Concavity between exact solutions for a sextic potential on the line

(a) A particle on the line has H = −d²/dx² + V with V = 9x⁶ − 3x⁴ − 107x²/4 (ħ²/2m = 1). E₀ is its lowest energy. Enclose E₀ using nearby potentials whose lowest states are known in closed form.
(b) A particle on the line has H = −d²/dx² + V with V = 9x⁶ − 3x⁴ − 131x²/4 (ħ²/2m = 1). E₀ is its lowest energy among odd states. The rest is as in (a).

Bounds, including those on roots, are rounded outwards (lower ones down, upper ones up). Gaps and percentages come from the rounded numbers as printed.

(a) The ground state has no node, so work among even states. By symmetry all formulas are written for x > 0.

Let λ be the coefficient of x² in V, here −107/4. The lowest level E(λ) is a minimum of linear functions, so it is concave. With φ = e^(x²/4 − 3x⁴/4),
  Hφ = [(λ + 35/4)x² − 1/2]φ
  H(x²φ) = [(λ + 83/4)x⁴ − 5x²/2 − 2]φ
  H(x⁴φ) = [(λ + 131/4)x⁶ − 9x⁴/2 − 12x²]φ
  H(x⁶φ) = [(λ + 179/4)x⁸ − 13x⁶/2 − 30x⁴]φ
At λ = −12N − 35/4, H keeps polynomials of degree N in x², times φ. The N + 1 eigenfunctions so found have at most N nodes in x > 0, so they are the lowest.

N = 0, λ = −35/4: E = −1/2.

N = 1, λ = −83/4: the matrix [[−1/2, −2], [−12, −5/2]] has the characteristic polynomial (2E − 7)(2E + 13)/4, with lowest root −13/2.

N = 2, λ = −131/4: the matrix [[−1/2, −2, 0], [−24, −5/2, −12], [0, −12, −9/2]] has the characteristic polynomial E³ + 15E²/2 − 709E/4 − 2259/8, with lowest root between −16.9663 and −16.9662.

N = 3, λ = −179/4: the matrix [[−1/2, −2, 0, 0], [−36, −5/2, −12, 0], [0, −24, −9/2, −30], [0, 0, −12, −13/2]] has the characteristic polynomial E⁴ + 14E³ − 1313E²/2 − 7573E/2 + 359433/16, with lowest root between −30.6194 and −30.6193.

The chord from N = 1 to 2 lies under the curve, so E₀ ≥ (1/2)(−6.5) + (1/2)(−16.9663) ≥ −11.7332. The chord from N = 3 to 2, continued, lies over it: E₀ ≤ (3/2)(−16.9662) − (1/2)(−30.6194) ≤ −10.1396. The chord from N = 0 to 1, continued, lies over it: E₀ ≤ (3/2)(−6.5) − (1/2)(−0.5) ≤ −9.5.

A rough trial state does no better. Take ψ = (1 + 18x²)φ with φ = e^(−3x²/2), so that ψ′/φ = 33x − 54x³. Averaging over the normalized φ², ⟨xⁿ⁺²⟩/⟨xⁿ⟩ = (n + 1)/6, so ⟨x²⟩ = 1/6, ⟨x⁴⟩ = 1/12, ⟨x⁶⟩ = 5/72, ⟨x⁸⟩ = 35/432 and ⟨x¹⁰⟩ = 35/288. Then
  norm = ⟨324x⁴ + 36x² + 1⟩ = 27 + 6 + 1 = 34
  kinetic = ⟨2916x⁶ − 3564x⁴ + 1089x²⟩ = 405/2 − 297 + 363/2 = 87
  potential = ⟨2916x¹⁰ − 648x⁸ − 8766x⁶ − 966x⁴ − 107x²/4⟩ = 2835/8 − 105/2 − 2435/4 − 161/2 − 107/24 = −2351/6
and E₀ ≤ (87 − 2351/6)/34 = −1829/204 < −8.9656.

So −11.7332 ≤ E₀ ≤ −10.1396, a gap of 16% of the zero-point energy (9.83). Numerically (uncertified) E₀ ≈ −11.25028. On the same scale the lower bound misses it by 4.9%, and the upper bounds −10.1396, −9.5000 and −8.9656 by 11%, 18% and 23%.

(b) Writing ψ = xf(|x|) makes f a radial function in 3 dimensions, with ∇²f = f″ + 2f′/x and weight x². Below, x stands for |x|.

Let λ be the coefficient of x² in V, here −131/4. With φ = e^(x²/4 − 3x⁴/4),
  Hφ = [(λ + 59/4)x² − 3/2]φ
  H(x²φ) = [(λ + 107/4)x⁴ − 7x²/2 − 6]φ
  H(x⁴φ) = [(λ + 155/4)x⁶ − 11x⁴/2 − 20x²]φ
  H(x⁶φ) = [(λ + 203/4)x⁸ − 15x⁶/2 − 42x⁴]φ
At λ = −12N − 59/4, H keeps polynomials of degree N in x², times φ.

N = 0, λ = −59/4: E = −3/2.

N = 1, λ = −107/4: the matrix [[−3/2, −6], [−12, −7/2]] has the characteristic polynomial E² + 5E − 267/4, with lowest root −5/2 − √73, between −11.0441 and −11.044.

N = 2, λ = −155/4: the matrix [[−3/2, −6, 0], [−24, −7/2, −20], [0, −12, −11/2]] has the characteristic polynomial E³ + 21E²/2 − 1405E/4 − 8985/8, with lowest root between −23.4407 and −23.4406.

N = 3, λ = −203/4: the matrix [[−3/2, −6, 0, 0], [−36, −7/2, −20, 0], [0, −24, −11/2, −42], [0, 0, −12, −15/2]] has the characteristic polynomial E⁴ + 18E³ − 2177E²/2 − 18747E/2 + 1473993/16, with lowest root between −38.3708 and −38.3707.

The chord from N = 1 to 2 lies under the curve, so E₀ ≥ (1/2)(−11.0441) + (1/2)(−23.4407) ≥ −17.2424. The chord from N = 3 to 2, continued, lies over it: E₀ ≤ (3/2)(−23.4406) − (1/2)(−38.3708) ≤ −15.9755. The chord from N = 0 to 1, continued, lies over it: E₀ ≤ (3/2)(−11.044) − (1/2)(−1.5) ≤ −15.816.

A trial state does better. Take f = φ = x⁵ e^(−3x²), so that f′/φ = 5/x − 6x. Averaging over the normalized φ², ⟨xⁿ⁺²⟩/⟨xⁿ⟩ = (n + 13)/12, so ⟨1/x²⟩ = 12/11, ⟨x²⟩ = 13/12, ⟨x⁴⟩ = 65/48 and ⟨x⁶⟩ = 1105/576. Then
  kinetic = ⟨36x² − 60 + 25/x²⟩ = 39 − 60 + 300/11 = 69/11
  potential = ⟨9x⁶ − 3x⁴ − 131x²/4⟩ = 1105/64 − 65/16 − 1703/48 = −4277/192
and E₀ ≤ 69/11 − 4277/192 = −33799/2112 < −16.0033.

So −17.2424 ≤ E₀ ≤ −16.0033, a gap of 11% of the height above the bottom of the well (11.2). Numerically (uncertified) E₀ ≈ −16.90060. On the same scale the lower bound misses it by 3.1%, and the upper bounds −15.9755, −15.8160 and −16.0033 by 8.3%, 9.7% and 8.0%.